Quantum Max Cut on a graph with 14 vertices and 20 edges

On 14 qubits, hᵢⱼ = (1 − SWAPᵢⱼ)/2 projects on a singlet. Bound the top eigenvalue λ of Σ hᵢⱼ over the 20 edges 1–2, 1–6, 2–3, 2–4, 3–4, 3–13, 4–5, 5–6, 5–7, 6–7, 7–8, 8–9, 8–10, 9–10, 9–14, 10–11, 11–12, 12–13, 12–14, 13–14.

Bounds are rounded outwards (lower ones down, upper ones up). Percentages come from the printed bounds, and the share of λ that the matching achieves is rounded down.

Any state's score bounds λ from below. A maximum cut, {1,3,5,8,10,12,14} | {2,4,6,7,9,11,13}, misses 2–4, 6–7, 8–10, 12–14, and scores 16/2 as a product state. Singlets on the matching 1–6, 2–4, 3–13, 5–7, 8–10, 9–14, 11–12 leave 1/4 on the other edges, and score 7 + 13/4 = 10.25.

From above, a star of d edges has Σh ≤ (d+1)/2, so the positive parts of 2⟨h⟩ − 1 form a fractional matching. Its dual, yᵢ + yⱼ ≥ 1 with y = 1/2 on every vertex, gives λ ≤ (20 + 7)/2 = 13.5.

Squares of Hermitian operators are nonnegative, and expand by h² = h and {hᵢⱼ, hᵢₖ} = (hᵢⱼ + hᵢₖ − hⱼₖ)/2. Images are under the 4 symmetries generated by (2 6)(3 7)(4 5)(8 13)(9 14)(10 12) and (1 11)(2 10)(3 8)(4 9)(5 14)(6 12)(7 13).
  (3 − 2(h₁,₂ + h₁,₆))² = 9 − 6(h₁,₂ + h₁,₆) − 2h₂,₆, weight 7, 2 images
  (4 − 2h₂,₃ − h₃,₄ − 3h₃,₁₃)² = 16 − 8h₂,₃ − 4.5h₃,₄ − 10.5h₃,₁₃ − h₂,₄ − 3h₂,₁₃ − 1.5h₄,₁₃, weight 2, 4 images
  (4 − 2h₂,₄ − h₃,₄ − 3h₄,₅)² = 16 − 8h₂,₄ − 4.5h₃,₄ − 10.5h₄,₅ − h₂,₃ − 3h₂,₅ − 1.5h₃,₅, weight 2, 4 images
  (3 − 2(h₂,₃ + h₂,₄ + h₃,₄))² = 9 − 6(h₂,₃ + h₂,₄ + h₃,₄), weight 4, 4 images
The weighted sum is ≥ 0, with constant 2×7×9 + 4×2×16 + 4×2×16 + 4×4×9 = 526. Dropping non-edges, each coefficient of −h should reach 42:
  1–2, 1–6, 10–11, 11–12: 7×6 = 42
  2–3, 6–7, 8–10, 12–13: 2×8 + 2×1 + 4×6 = 42
  2–4, 5–6, 9–10, 12–14: 2×1 + 2×8 + 4×6 = 42
  3–4, 5–7, 8–9, 13–14: 2×2×4.5 + 4×6 = 42
  3–13, 7–8: 2×2×10.5 = 42
  4–5, 9–14: 2×2×10.5 = 42
So λ ≤ 526/42 < 12.5239.

Diagonalization certifies 11.3867 ≤ λ ≤ 11.3868. Measured from the lower end, the stars are 19% off and these squares 10%. At level k of a hierarchy, a semidefinite program finds the best sum of squares of degree-k polynomials in Paulis or swaps:
  Pauli level 1 (28 moments): λ ≤ 15.3607, 35% off
  swap level 1 (823 moments, 0.4 s): λ ≤ 11.8045, 3.7% off
  Pauli level 2 (823 moments, 1 s): λ ≤ 11.4858, 0.87% off

Uncertified ⟨h⟩ at swap level 1 (in brackets, the top eigenstate), for one edge of each symmetry class: 0.71 (0.71) on 1–2, 0.58 (0.59) on 2–3, 0.41 (0.34) on 2–4, 0.46 (0.40) on 3–4, 0.74 (0.73) on 3–13, 0.83 (0.89) on 4–5. The relaxation puts 7.526 on the 21 pairs within {1…7}, where a total spin ≥ 1/2 allows (7 − 1)(7 + 3)/8 = 7.5. That constraint with its symmetry images gains almost nothing.

Total spin 7 scores 0. For each lower total spin S, the top eigenvalue, and its bound from swap level 1 with ⟨hS²⟩ = S(S+1)⟨h⟩ imposed:
  S = 6, irrep [13,1], dimension 14 − 1 = 13: 2.5; bound 2.766
  S = 5, irrep [12,2], dimension 91 − 14 = 77: 4.865; bound 5.432
  S = 4, irrep [11,3], dimension 364 − 91 = 273: 6.921; bound 7.697
  S = 3, irrep [10,4], dimension 1001 − 364 = 637: 8.816; bound 9.407
  S = 2, irrep [9,5], dimension 2002 − 1001 = 1001: 10.106; bound 10.684
  S = 1, irrep [8,6], dimension 3003 − 2002 = 1001: 11.015; bound 11.533
  S = 0, irrep [7,7], dimension 3432 − 3003 = 429: 11.387; bound 11.803
Only S = 0 and 1 have bounds reaching λ.

By the printed squares alone, the matching achieves 10.25/12.5239 ≥ 81.8% of λ.